The quadrupole moment Θ_xx of perylene from energy bounds alone

Perylene, C₂₀H₁₂, has the SMILES c1cc2cccc3c4cccc5cccc(c(c1)c23)c54, whose order numbers its heavy atoms. It is held planar, with these (y, z) in Å and their images under y → −y and z → −z: C1 (−2.42, −2.89), C2 (−1.23, −3.58), C3 (0, −2.88), C6 (2.43, −1.48), C7 (1.25, −0.74), C19 (0, −1.44). Hydrogens lie on the outer bisectors, with C–H = 1.09 Å. Ĥ is the Coulomb Hamiltonian of 4 of its 20 valence π electrons (128 electrons in all are frozen) in 12 orbitals: π₉² π₁₀² of Hartree–Fock (RHF) in 6-31G, and the 10 virtual π combinations closest to the STO-3G space. Its rounded integrals define a finite-basis problem, not the continuum one. Energies are in mEh, with totals counted from E(RHF) = −764.135 Eh. The Fock levels are π₉ −319, π₁₀ −238, π₁₁ 110, π₁₂ 206 (12% each on C19 and C20), π₁₃ 212, π₁₄ 221, π₁₅ 226 (9% each on C19 and C20), π₁₆ 338, π₁₇ 354, π₁₈ 407, π₁₉ 475 (12% each on C12 and C3) and π₂₀ 544 (10% each on C19 and C20). Percentages are uncertified weights of orbitals on atoms and, below, of vectors in excitations i → a of the RHF determinant (only the largest are listed).

ψ is the lowest of 456 ¹Ag states (in D₂h), and A is the quadrupole moment Θ_xx, ½Σq(3x² − r²) over all charges q, about the centre of nuclear charge (in ea₀²). Operators are projected on these states. Enclose ⟨A⟩ in ψ from the concavity of the lowest energy of Ĥ + λA, using a sharp floor under the second level and these trial states, found anew at each λ in fixed orbitals: Ritz vectors in the Hartree–Fock determinant's Krylov spaces. Bounds are rounded outwards. Widths are taken from the printed bounds; other table entries, intermediate steps and diagnostics use unrounded values.

As exceptions, the worked example's bounds on ⟨A⟩, its δ, each λ* and ratios quoted in the text come from the printed numbers. The Ritz bound U is rounded up, and Temple's L down.

Shell by shell, RHF gives −80.091 (nuclei and frozen electrons) + 2×14.318 (π₉) + 2×15.572 (π₁₀) ≈ −20.31. A's spectrum lies between A₋ = −64.7 and A₊ = 19. With ψ as a trial state, the lowest ¹Ag level of Ĥ + λ(A + 20) obeys E₀(λ) ≤ E₀(0) + λ(⟨A⟩ + 20). So ⟨A⟩ is enclosed by a Ritz bound U ≥ E₀(0) and Temple's L = E − σ²/(β − E) ≤ E₀(±λ), where E and σ are a trial state's mean energy and spread. β is the second level (at λ = 0, 72% π₁₀ → π₁₄) rounded down, and is proved by an untimed Cholesky factorization after lifting the lowest state. λ is in mEh per ea₀².

Krylov 4 (4 functions) has U = −15.383. At λ = 1, L = −15.8916 − 10.167²/(286 + 15.8916) ≈ −16.24, so ⟨A⟩ ≥ −20 + (−16.234 + 15.383)/1 ≈ −20.9. At λ = −1, L = −15.4910 − 11.931²/(283 + 15.4910) ≈ −15.968, so ⟨A⟩ ≤ −20 + (−15.383 + 15.968)/1 ≈ −19.4.
λ | E | σ | β | L | ⟨A⟩
−5 | −22.216 | 21.5 | 265 | −23.830 | ≤ −18.3
−2 | −16.223 | 14.2 | 280 | −16.905 | ≤ −19.2
−1 | −15.491 | 11.9 | 283 | −15.968 | ≤ −19.4
−0.5 | −15.360 | 11.0 | 284 | −15.767 | ≤ −19.2
−0.2 | −15.355 | 10.6 | 285 | −15.732 | ≤ −18.2
0 | −15.383 | 10.4 | 285 | −15.745 | –
0.2 | −15.436 | 10.3 | 285 | −15.786 | ≥ −22.1
0.5 | −15.561 | 10.1 | 286 | −15.900 | ≥ −21.1
1 | −15.892 | 10.2 | 286 | −16.234 | ≥ −20.9
2 | −17.017 | 11.2 | 287 | −17.433 | ≥ −21.1
5 | −24.203 | 18.2 | 283 | −25.283 | ≥ −22.0

Summed over excited states, the uncertified curvature −E₀″(0) is χ = 2×4.80²/301 (72% π₁₀ → π₁₄) + 2×3.80²/386 (49% π₉ → π₁₃) + 2×7.51²/398 (36% π₉ → π₁₃) + 2×4.74²/485 (70% π₉ → π₁₆) + … ≈ 0.649. If the uncertainty δ = U − L(0) = 0.362 and χ stayed constant, ±λ would give a width of 2δ/λ + χλ, which is least, 1.4, at λ* = √(0.724/0.649) ≈ 1.1. Of the actual 1.5, rounding aside, about 45% comes from curvature, 36% from the errors of L and the rest from the error of U. Upper bounds E cannot replace L: doing so at λ = ±0.05 would claim [−20.217, −20.186], and miss the true −20.170.

For each trial space, trying round λ in a range set by λ*, the excitation gap and A's spread, and with the width in units of 0.141, the distance from RHF's −20.311 to the uncertified true −20.170:
trial | dimension | ms each | δ | λ* | best λ tried | lower | upper | width
RHF | 1 | <0.1 | 49 | 12 | ±10 | −32 | −7 | 180
Krylov 2 | 2 | 0.4 | 5.4 | 4.1 | ±5 | −23.5 | −16.8 | 48
Krylov 4 | 4 | 0.7 | 0.36 | 1.1 | ±1 | −20.9 | −19.4 | 11
Krylov 6 | 6 | 0.9 | 0.030 | 0.30 | ±0.2 | −20.39 | −19.94 | 3.2
Krylov 8 | 8 | 1 | 0.0020 | 0.079 | ±0.1 | −20.23 | −20.11 | 0.85

From Krylov 4 to Krylov 8, δ shrinks 180-fold and the width 12-fold. The RHF value, −20.311, is first excluded by Krylov 8, and that proves that correlation in this space raises ⟨A⟩ by 0.08 to 0.21 ea₀². ⟨A⟩ is negative, as RHF is the first to prove. Of the uncertified shift, 0.141, changes of occupation (chiefly π₉ −0.015, π₁₀ −0.024, π₁₁ +0.014, π₁₂ +0.006 and π₁₃ +0.007) supply 0.011. The other 0.130 is off-diagonal, A_pq times the density matrix, with its largest terms from π₁₀–π₁₄ (2×5.46×0.00674 ≈ 0.074), π₉–π₁₃ (2×5.53×0.00301 ≈ 0.033) and π₉–π₁₆ (2×2.79×0.00370 ≈ 0.021).